Proving Temple's hypothesis for ¹A′, ³A′ and ³A″ in BeHeH⁵⁺ (equilateral triangle, R = 0.6 bohr)

Two electrons move in the continuum around fixed nuclei: Be, He and H form an equilateral triangle of side R, where R = 0.6. In atomic units Ĥ = h₁ + h₂ + 1/r₁₂, with h = −∇²/2 − 4/r_Be − 2/r_He − 1/r_H. Energies omit the nuclear repulsion, 2/0.6 + 4/0.6 + 8/0.6 ≈ 23.333. The point group is Cs, with Be at (0.23, 0, 0), He at (−0.34, 0.20, 0) and H at (−0.23, −0.39, 0). In each of the sectors ¹A′ (totally symmetric), ³A′ and ³A″ (transforming like z), the levels are E₀ ≤ E₁ ≤ …, with each multiplet counted once. How much repulsion must a bound on E₁ keep for Temple's inequality to bound E₀?

Bounds are rounded outwards (lower ones and ρ down, upper ones up). Gaps and widths come from the printed numbers, and the gaps are rounded up.

For a normalized ψ of K symmetrized correlated Gaussians, λ = ⟨Ĥ⟩ is an upper bound and r = (Ĥ − λ)ψ is the residual. If λ < ρ ≤ E₁, then (Ĥ − E₀)(Ĥ − ρ) ≥ 0, which gives Temple's E₀ ≥ λ − ‖r‖²/(ρ − λ). Even with half its kinetic energy, h is certified to stay above −22. So with T the electrons' kinetic energy and any s > 0, Ĥ + c ≥ (T + s)/2 for c = 44 + s/2. Dividing the product by Ĥ + c discounts the residual's short wavelengths, and gives the weighted bound E₀ ≥ λ − μ(ρ + c)/(ρ − λ) for a certified μ ≥ 2⟨r|(T + s)⁻¹|r⟩. Both norms are rounded up far enough to cover the rounding of λ.

The states of h below −2 are counted by the eigenvalues above 1 of its Birman–Schwinger kernel. Expanding that in 1518 Sturmians, with a bound on the rest, shows that eigenvalue number 15 is at most 0.897, so there are only 14: 10×a′ + 4×a″. Gaussian orbitals |i⟩ approximate those, and 8×a′ + 4×a″ more, marked °, allow for correlation. Bounds on their residuals prove h ≥ Σ eᵢ|i⟩⟨i| − 2(1 − P), where P projects on all 26. These are the main ones used below, with their radius about the centre of charge, their mean inverse distance from each kind of centre (which shows where they sit) and their e:

orbital | √⟨r²⟩ | ⟨1/r_Be⟩ | ⟨1/r_He⟩ | ⟨1/r_H⟩ | e
1a′ | 0.438 | 3.91 | 1.95 | 1.80 | −13.236
2a′ | 0.730 | 1.89 | 2.37 | 1.56 | −6.937
3a′ | 0.879 | 1.42 | 1.35 | 1.76 | −5.584
1a″ | 0.943 | 1.36 | 1.23 | 1.18 | −5.131
4a′ | 1.3 | 1.23 | 0.91 | 0.89 | −4.371
5a′ | 1.8 | 0.81 | 0.90 | 0.78 | −2.910
2a″ | 1.6 | 0.78 | 0.78 | 0.73 | −2.717
3a″ | 1.7 | 0.73 | 0.71 | 0.75 | −2.632
9a′ | 2.1 | 0.67 | 0.65 | 0.75 | −2.539
4a″ | 2.2 | 0.66 | 0.62 | 0.60 | −2.424
11a′° | 1.6 | 1.25 | 1.53 | 1.27 | −1.141
12a′° | 1.9 | 0.97 | 1.06 | 0.93 | −1.073
5a″° | 2.0 | 0.93 | 0.75 | 0.75 | −1.041
6a″° | 1.2 | 1.35 | 1.64 | 1.20 | −0.639
17a′° | 0.78 | 2.53 | 1.90 | 1.77 | 4.903
18a′° | 0.67 | 4.53 | 2.13 | 1.83 | 5.920

Without repulsion a configuration has its bare energy, the sum of its e. A state with an electron outside P is only known to lie above −13.236 − 2 = −15.236, a ceiling on every bound from these orbitals. Bazley's projection restores part of the repulsion: by Cauchy–Schwarz, 1/r₁₂ is at least the operator that is (Q r₁₂ Q)⁻¹ on a set Q of configurations and 0 elsewhere, so that replacement lowers every level. A bound is set either by an eigenvalue of the matrix inside Q or by something left outside. Q starts from the lowest two configurations. Each later step adds the lowest one outside if that holds the bound down, and otherwise the one that gains most at that step. The first few give a certificate: with their bare energies D on a diagonal and a rounded matrix M ≥ Q r₁₂ Q, completing squares in D + M⁻¹ − x leaves as many negative ones as there are eigenvalues below x. That is done with the exact M⁻¹ and shown rounded, without terms under 0.0005, and rounding M and x can leave it a little below the table's row for the same configurations. The conclusions use each table's last row, and not these short certificates. Each table also shows how far below λ the two bounds on E₀ fall with that ρ, rounded up.

¹A′ has 18·19/2 (a′⊗a′) + 8·9/2 (a″⊗a″) = 207 configurations. With K = 256 (42 s), λ = −24.0945612, ‖r‖² = 1.19, s = 10, c = 49 and μ = 9.39×10⁻⁶.

added to Q | its bare energy | ρ set by | ρ | ρ − λ | Temple gap | weighted gap
nothing |  | 1a′ 2a′ | −20.173 | 3.9215612 | 0.304 | 0.0000691
(1a′)² | −13.236 − 13.236 = −26.472 | 1a′ 2a′ | −20.173 | 3.9215612 | 0.304 | 0.0000691
1a′ 2a′ | −13.236 − 6.937 = −20.173 | 1a′ 3a′ | −18.820 | 5.2745612 | 0.226 | 0.0000538
1a′ 3a′ | −13.236 − 5.584 = −18.820 | Q's matrix | −18.759 | 5.3355612 | 0.224 | 0.0000533
1a′ 5a′ | −13.236 − 2.910 = −16.146 | Q's matrix | −18.715 | 5.3795612 | 0.222 | 0.0000529
1a′ 11a′° | −13.236 − 1.141 = −14.377 | Q's matrix | −18.666 | 5.4285612 | 0.220 | 0.0000525
1a′ 18a′° | −13.236 + 5.920 = −7.316 | Q's matrix | −18.614 | 5.4805612 | 0.218 | 0.0000521
all 207 |  | Q's matrix | −18.483 | 5.6115612 | 0.213 | 0.0000511

Dropping the repulsion already gives ρ > λ. For the first three, with x = −18.764:

rows of M | rows of M⁻¹, to four decimals | diagonal of D + M⁻¹ − x
0.537  −0.088  −0.019 | 1.9013  0.2296  0.0411 | −5.8067
−0.088  0.728  0.004 | 0.2296  1.4014  −0.0015 | −0.0076
−0.019  0.004  0.856 | 0.0411  −0.0015  1.1691 | 1.1131

The quadratic form is about −5.807(v₁ − 0.040v₂ − 0.007v₃)² + 1.113v₃² + 0.0015v₂². Outside Q nothing is below 1a′ 4a′ at −17.607, so E₁ ≥ −18.764, against the table's −18.759.

³A′ has 18·17/2 (a′⊗a′) + 8·7/2 (a″⊗a″) = 181 configurations. With K = 256 (39 s), λ = −18.896356, ‖r‖² = 1.24, s = 10, c = 49 and μ = 3.31×10⁻⁵.

added to Q | its bare energy | ρ set by | ρ | ρ − λ | Temple gap | weighted gap
nothing |  | 1a′ 3a′ | −18.820 | 0.076356 | 16.3 | 0.013083
1a′ 2a′ | −13.236 − 6.937 = −20.173 | 1a′ 3a′ | −18.820 | 0.076356 | 16.3 | 0.013083
1a′ 3a′ | −13.236 − 5.584 = −18.820 | Q's matrix | −17.783 | 1.113356 | 1.12 | 0.000929
1a′ 9a′ | −13.236 − 2.539 = −15.775 | Q's matrix | −17.759 | 1.137356 | 1.10 | 0.000910
1a′ 12a′° | −13.236 − 1.073 = −14.309 | Q's matrix | −17.741 | 1.155356 | 1.08 | 0.000896
3a′ 4a′ | −5.584 − 4.371 = −9.955 | Q's matrix | −17.728 | 1.168356 | 1.07 | 0.000886
1a′ 17a′° | −13.236 + 4.903 = −8.333 | Q's matrix | −17.718 | 1.178356 | 1.06 | 0.000879
all 181 |  | Q's matrix | −17.654 | 1.242356 | 0.999 | 0.000836

Dropping the repulsion already gives ρ > λ. For the first three, with x = −17.761:

rows of M | rows of M⁻¹, to four decimals | diagonal of D + M⁻¹ − x
0.891  −0.004  −0.003 | 1.1224  0.0052  0.0023 | −1.2896
−0.004  0.965  −0.230 | 0.0052  1.0657  0.1234 | 0.0067
−0.003  −0.230  1.987 | 0.0023  0.1234  0.5176 | 2.5036

The quadratic form is about 2.504(v₃ + 0.001v₁ + 0.049v₂)² − 1.290(v₁ − 0.004v₂)² + 0.0006v₂². Outside Q nothing is below 1a′ 4a′ at −17.607, so E₁ ≥ −17.761, against the table's −17.759.

³A″ has 18·8 (a′⊗a″) = 144 configurations. With K = 256 (53 s), λ = −17.229208, ‖r‖² = 0.862, s = 10, c = 49 and μ = 3.48×10⁻⁵.

added to Q | its bare energy | ρ set by | ρ | ρ − λ | Temple gap | weighted gap
nothing |  | 1a′ 2a″ | −15.953 | 1.276208 | 0.676 | 0.000902
1a′ 1a″ | −13.236 − 5.131 = −18.367 | 1a′ 2a″ | −15.953 | 1.276208 | 0.676 | 0.000902
1a′ 2a″ | −13.236 − 2.717 = −15.953 | 1a′ 3a″ | −15.868 | 1.361208 | 0.634 | 0.000848
1a′ 3a″ | −13.236 − 2.632 = −15.868 | 1a′ 4a″ | −15.660 | 1.569208 | 0.550 | 0.000740
1a′ 4a″ | −13.236 − 2.424 = −15.660 | Q's matrix | −15.314 | 1.915208 | 0.451 | 0.000613
1a′ 6a″° | −13.236 − 0.639 = −13.875 | Q's matrix | −15.286 | 1.943208 | 0.444 | 0.000604
1a′ 5a″° | −13.236 − 1.041 = −14.277 | Q's matrix | −15.273 | 1.956208 | 0.441 | 0.000600
all 144 |  | Q's matrix | −15.261 | 1.968208 | 0.438 | 0.000597

Dropping the repulsion already gives ρ > λ. For the first three, with x = −15.314:

rows of M | rows of M⁻¹, to four decimals | diagonal of D + M⁻¹ − x
1.003  −0.060  −0.016 | 0.9995  0.0382  0.0098 | −2.0535
−0.060  1.569  0.002 | 0.0382  0.6388  −0.0004 | −0.0002
−0.016  0.002  1.619 | 0.0098  −0.0004  0.6178 | 0.0638

The quadratic form is about −2.054(v₁ − 0.019v₂ − 0.005v₃)² + 0.0638(v₃ − 0.004v₂)² + 0.0005v₂². Outside Q nothing is below 1a′ 4a″ at −15.660, so E₁ ≥ −15.66.

Below, E₀ is enclosed by λ and the smallest gap. Separate Ritz calculations bound E₁ from above. The width of E₀'s enclosure is given relative to the ionization energy (the ion's ground energy, from a separate trial function, less this level's upper bound: −13.235 + 24.094 = 10.859 for ¹A′, −13.235 + 18.896 = 5.661 for ³A′, −13.235 + 17.229 = 3.994 for ³A″).

sector | leading configurations of E₀ → E₁ (uncertified) | E₀ | width | E₁ | E₁ − E₀
¹A′ | (1a′)² (98%) → 1a′ 2a′ (97%) | [−24.0946123, −24.0945612] | 0.00047% | [−18.483, −18.361] | [5.611, 5.734]
³A′ | 1a′ 2a′ (over 99%) → 1a′ 3a′ (99%) | [−18.897192, −18.896356] | 0.015% | [−17.654, −17.635] | [1.242, 1.263]
³A″ | 1a′ 1a″ (98%) → 1a′ 2a″ (99%) | [−17.229805, −17.229208] | 0.015% | [−15.261, −15.211] | [1.968, 2.019]

The second Ritz value of ψ's Gaussians, −18.351 in ¹A′, −17.562 in ³A′ and −15.117 in ³A″, is above E₁ and would be a false ρ. The lowest triplet is ³A′, as the same methods give ³A″ ≥ −17.229805.